Error bounds on the dipole moment μ_y of 2-aminopyrrole

2-Aminopyrrole, C₄H₆N₂, is the planar ring NH–C(NH₂)–CH–CH–CH, numbered 1 to 5 in that order, with N6 on C2. The ring atoms lie on a circle in the yz plane, with z pointing from its centre to N1 and numbers increasing from +z towards +y, and outside bonds are radial (120° angles within substituents). It has N1–C2 = 1.36, C2–C3 = 1.39, C3–C4 = 1.43, C4–C5 = 1.38, C5–N1 = 1.39, C2–N6 = 1.38, N–H = 1.01 and C–H = 1.09 Å. Ĥ is the Coulomb Hamiltonian of 8 π electrons (36 more are frozen) in 6 orbitals: π₁² π₂² π₃² π₄² of Hartree–Fock (RHF) in cc-pVDZ, and the 2 virtual π combinations closest to the STO-3G space. Its rounded integrals define a finite-basis problem, not the continuum one. Energies are in mEh, with totals counted from E(RHF) = −263.852 Eh. The Fock levels are π₁ −576 (39% on N1), π₂ −448 (66% on N6), π₃ −336 (36% on C4), π₄ −245 (33% on C5), π₅ 319 (31% on C5) and π₆ 389 (35% on C3). Percentages are uncertified weights of orbitals on atoms and, below, of vectors in excitations i → a of the RHF determinant (only the largest are listed).

ψ is the lowest of 105 ¹A′ states (in Cs), and A is the dipole moment μ_y, Σqy over all charges q, about the centre of nuclear charge (in D). Operators are projected on these states. Atomic orbitals are the valence STO-3G functions, projected on the active orbitals and Löwdin-orthogonalized. Enclose ⟨A⟩ in ψ from the means E, a and standard deviations σ, Δ of Ĥ, A in trial states φ: the normalized Møller–Plesset wavefunctions through a given order. A sharp floor under the second level may be used. Bounds are rounded outwards. Widths are taken from the printed bounds; other table entries, intermediate steps and diagnostics use unrounded values.

As an exception, ratios quoted in the text come from the printed numbers. Bounds on sin θ and the margin after ± are rounded up, and the worst-case cos θ down.

The one-electron matrix of A has the rounded eigenvalues −9.39, −3.04, −1.3, 2.22, 5.71, 7.74, and the frozen electrons add 4.92. Filling the unrounded ones from either end with 4 pairs gives A₋ = −18.1 ≤ A ≤ A₊ = 33.7. Shell by shell, RHF gives 4.919 (frozen electrons) − 2×0.083 (π₁) − 2×4.940 (π₂) + 2×2.520 (π₃) + 2×0.832 (π₄) ≈ 1.58. The determinant's Δ² = 2×3.14² (π₄ → π₅) + 2×1.84² (π₃ → π₆) + 2×1.06² (π₂ → π₆) + … ≈ 5.42², and its σ² = 195² is 16% π₃ π₄ → π₅ π₆, 12% π₄² → π₅² and 12% π₄² → π₆². The second ¹A′ level (33% π₃ → π₅), rounded down, is β = 280. A verified Cholesky factorization of Ĥ − β plus a rank-one term proves that only ψ lies below it (this step needs the whole matrix, and is not timed below).

Write ψ = φ cos θ + χ sin θ, with χ ⊥ φ. Any admixture of levels above β adds to the spread of φ's energy, so (Temple, Eckart) tan θ ≤ σ/(β − E), which for order 1 is 75.47/(280 + 36.4): at worst, sin θ = 0.2321 and cos θ = 0.9726. If B ⪰ 0 has mean b in φ, Cauchy–Schwarz gives ⟨B⟩ ≥ ⟨ψ|B|φ⟩²/b ≥ (b cos θ − Δ sin θ)²/b for a positive bracket (Weinhold). Here a = 1.56 and Δ = 5.057. For B = A + 18.1 the bracket is 19.66×0.9726 − 5.057×0.2321 = 17.95, so ⟨A⟩ ≥ −18.1 + 17.95²/19.66 ≈ −1.8. For B = 33.7 − A the bracket is 32.14×0.9726 − 5.057×0.2321 = 30.09, so ⟨A⟩ ≤ 33.7 − 30.09²/32.14 ≈ 5.6. Without Δ, the bound a ± (A₊ − A₋) sin θ = 1.56 ± 12.1 is 3.3 times as wide.

The same steps for each trial state, with the milliseconds taken to find it, give:
φ | dimension | ms | E | σ | a | Δ | sin θ ≤ | lower | upper
RHF | 1 | <0.1 | 0.0 | 195 | 1.58 | 5.42 | 0.572 | −9.5 | 16.9
order 1 | 45 | <0.1 | −36.4 | 75.5 | 1.56 | 5.06 | 0.233 | −1.8 | 5.6
order 2 | 105 | <0.1 | −42.1 | 33.9 | 1.51 | 4.93 | 0.105 | 0.2 | 2.9
order 3 | 105 | <0.1 | −43.3 | 16.0 | 1.47 | 4.87 | 0.0494 | 0.9 | 2.1
order 4 | 105 | 0.1 | −43.5 | 7.69 | 1.44 | 4.84 | 0.0238 | 1.20 | 1.69
order 6 | 105 | 0.1 | −43.6 | 1.80 | 1.42 | 4.81 | 0.00558 | 1.36 | 1.48
order 8 | 105 | 0.2 | −43.6 | 0.403 | 1.420 | 4.81 | 0.00125 | 1.407 | 1.432

The RHF value, 1.5775, is first excluded by order 6, and order 8 proves that correlation in this space lowers ⟨A⟩ by 0.145 to 0.171 D. ⟨A⟩ is positive, as order 2 is the first to prove. The width at order 8 is 16% of 0.159, the distance from RHF's 1.578 to the uncertified true 1.419.

Diagonalization (uncertified) gives E₀ = −43.58 and ⟨A⟩ = 1.4194, and locates the slack. For some of the trial states, the table compares the bound on sin θ that an exact E₀ would allow with the true value, and then shows what the error χ is made of and how much it changes ⟨A⟩:
φ | E − E₀ | Eckart's √((E − E₀)/(β − E₀)) | true sin θ | χ | unsigned cosine of χ and (A − a)φ | linear term, sin 2θ ⟨χ, Aφ⟩ | ⟨A⟩ − a
order 1 | 7.2 | 0.15 | 0.099 | 86% doubles | 0.14 | −0.14 | −0.15
order 2 | 1.5 | 0.068 | 0.046 | 76% doubles | 0.20 | −0.092 | −0.091
order 3 | 0.32 | 0.032 | 0.022 | 67% doubles | 0.22 | −0.048 | −0.048
order 4 | 0.073 | 0.015 | 0.011 | 61% doubles | 0.22 | −0.022 | −0.022
order 6 | 0.0039 | 0.0035 | 0.0024 | 52% doubles | 0.16 | −0.0037 | −0.0037

At order 2, the bound on sin θ is 2.3 times the truth: it allows for an error only 324 above E₀, while the root-mean-square excitation is 736. For order 2, (A − a)φ is 96% singles and χ mainly doubles, and taking the two as parallel overstates the linear term 5.0-fold.

With order 8's sin θ ≤ 0.00125, other observables are bounded too:
observable | range | RHF | a | Δ | lower | upper
kinetic energy, ½Σp² over the 8 active electrons (in Eh) | [10.08, 15.57] | 10.4107 | 10.5316 | 0.748 | 10.5297 | 10.5336
C3–C4 spin correlation, the scalar product of the π spins on the two atoms | [−0.75, 0.25] | −0.1012 | −0.1360 | 0.348 | −0.1369 | −0.1350